Positive kernels for the spin-½ chain with XX couplings 2/(r(r + 1)) and short-range Ising bonds

Each site n ∈ ℤ has a spin Sₙ of length ½ (ħ = 1), and

H = Σₙ Σᵣ J(r) (SˣₙSˣₙ₊ᵣ + SʸₙSʸₙ₊ᵣ) + Σₙ [−0.5 SᶻₙSᶻₙ₊₁],

with J(r) = 2/(r(r + 1)) for every r ≥ 1. Bound the ground-state energy per site, e, with no cut-off on the range.

Bounds are rounded outwards (lower ones down, upper ones up), and each term of a lower bound, such as the self-energy, is rounded down. Gaps and percentages come from the printed numbers.

For a block of ℓ adjacent spins with total spin T, let Q(ℓ) = (Tˣ)² + (Tʸ)² ≥ 0. Summed over positions, it holds each pair at distance r < ℓ with weight 2(ℓ − r), and each [(Sˣₙ)² + (Sʸₙ)²] with weight ℓ. Since J = 1, 1/3, 1/6, 1/10, 1/15, 1/21, … is convex, the numbers a(ℓ) = [J(ℓ − 1) − 2J(ℓ) + J(ℓ + 1)]/2 are positive: a(4) = 1/60, a(5) = 1/140, a(6) = 1/280, a(7) = 1/504, …. Per site, the sum of a(ℓ)Q(ℓ) over ℓ ≥ 4 is ½G(0) [(Sˣₙ)² + (Sʸₙ)²] + Σᵣ G(r) [SˣₙSˣₙ₊ᵣ + SʸₙSʸₙ₊ᵣ], where G equals J for r ≥ 3 and continues inwards along a straight line, G(2) = 7/30, G(1) = 3/10 and G(0) = 11/30. G is called a positive kernel because this operator is nonnegative. Odd blocks have half-integer spin and Q ≥ 1/2, so it is even at least (1/2)[a(5) + a(7) + …] ≥ 0.0053.

Taking that operator out of H leaves J − G = 7/10 at r = 1 and 1/10 at r = 2, the short-range terms, and the self-energy −(11/60) [(Sˣₙ)² + (Sʸₙ)²] = −11/120. Apart from that constant, this is the sum of the translates of

K = (7/20) (Sˣ₁Sˣ₂ + Sʸ₁Sʸ₂ + Sˣ₂Sˣ₃ + Sʸ₂Sʸ₃) + (1/10) (Sˣ₁Sˣ₃ + Sʸ₁Sʸ₃) − (1/4) (Sᶻ₁Sᶻ₂ + Sᶻ₂Sᶻ₃),

and so at least K's lowest level per site. The sectors of K begin at (7 − √401)/80 ≈ −0.16281 for total Sᶻ = ±½ (3 states) and −0.125 for ±3/2 (1). So e ≥ −0.1629 − 0.0917 + 0.0053 = −0.2493.

A matrix-product state of bond dimension 24, with blocks of over 49 spins bounded piecewise by Cauchy–Schwarz, gives e ≤ −0.2192. It has ⟨Q(4)⟩ = 0.58, ⟨Q(5)⟩ = 0.83, ⟨Q(6)⟩ = 0.77, ⟨Q(7)⟩ = 1.00 and ⟨Q(12)⟩ = 1.32. Its Σ a(ℓ)[⟨Q(ℓ)⟩ − min Q(ℓ)] over 4 ≤ ℓ ≤ 49 is 0.0201, which is 67% of the gap from −0.2192 down to −0.2493.

Using only blocks with ℓ ≥ 6 gives G(0), …, G(4) ≈ 0.1619, 0.1429, 0.1238, 0.1048, 0.0857, so J − G ≈ 0.8571, 0.2095, 0.0619, 0.0143. Sharing each remaining term unevenly among its copies on five spins gives

K = 0.16 (Sˣ₁Sˣ₂ + Sʸ₁Sʸ₂) + 0.26855 (Sˣ₂Sˣ₃ + Sʸ₂Sʸ₃) + 0.26855 (Sˣ₃Sˣ₄ + Sʸ₃Sʸ₄) + 0.16 (Sˣ₄Sˣ₅ + Sʸ₄Sʸ₅) + 0.08 (Sˣ₁Sˣ₃ + Sʸ₁Sʸ₃) + 0.0495 (Sˣ₂Sˣ₄ + Sʸ₂Sʸ₄) + 0.08 (Sˣ₃Sˣ₅ + Sʸ₃Sʸ₅) + 0.03095 (Sˣ₁Sˣ₄ + Sʸ₁Sʸ₄) + 0.03095 (Sˣ₂Sˣ₅ + Sʸ₂Sʸ₅) + 0.0143 (Sˣ₁Sˣ₅ + Sʸ₁Sʸ₅) − 0.08 Sᶻ₁Sᶻ₂ − 0.17 Sᶻ₂Sᶻ₃ − 0.17 Sᶻ₃Sᶻ₄ − 0.08 Sᶻ₄Sᶻ₅.

The sectors of K begin at −0.19534 for total Sᶻ = ±½, −0.170 for ±3/2 and −0.125 for ±5/2. So e ≥ −0.1954 − 0.0405 (self-energy) + 0.0018 (odd blocks) − 0.0001 (rounding of the couplings) = −0.2342.

Below, couplings that fit in a cluster are bounded by minimizing over density matrices with equal left and right marginals. The longer ones are each set to their least value, −0.5 J(r), or absorbed in a kernel that equals J at those distances. It is the straight line, or an optimized one that may hold any squares of weighted sums of 25 adjacent spins and reweight the odd blocks. A gap is the distance to −0.2192 as a fraction of |e| ≈ 0.2192.

spins | ΣJ beyond the cluster | bond by bond | gap | straight line | gap | optimized | gap | its time
3 | 0.67 | −0.542 | 147% | −0.2492 | 14% | −0.246 | 12% | 0.09 s
4 | 0.50 | −0.518 | 136% | −0.245 | 12% | −0.244 | 11% | 0.1 s
5 | 0.40 | −0.419 | 91% | −0.234 | 6.8% | −0.233 | 6.3% | 0.1 s
6 | 0.33 | −0.408 | 86% | −0.233 | 6.3% | −0.232 | 5.8% | 0.2 s
7 | 0.29 | −0.363 | 66% | −0.2281 | 4.1% | −0.2271 | 3.6% | 0.3 s
8 | 0.25 | −0.357 | 63% | −0.2273 | 3.7% | −0.2269 | 3.5% | 3 s

Altogether −0.2269 ≤ e ≤ −0.2192. The lower bound comes from the table's optimized entry for eight spins, by a separate certificate that is not printed. On eight spins the optimized kernel leaves a gap of 0.0077, 18 times smaller than the 0.1378 from bounding far bonds one by one. The kernels there, and the uncertified means of SˣₙSˣₙ₊ᵣ + SʸₙSʸₙ₊ᵣ, are:

r | J | straight-line G | optimized G | mean with the optimized G | in the trial state
0 | – | 0.072 | 0.057 | – | –
1 | 1.0 | 0.067 | 0.054 | −0.326 | −0.317
2 | 0.33 | 0.061 | 0.049 | 0.227 | 0.216
3 | 0.17 | 0.056 | 0.044 | −0.216 | −0.191
4 | 0.10 | 0.050 | 0.041 | 0.202 | 0.166
5 | 0.067 | 0.044 | 0.039 | −0.216 | −0.152
6 | 0.048 | 0.039 | 0.036 | 0.227 | 0.140
7 | 0.036 | 0.033 | 0.033 | −0.326 | −0.131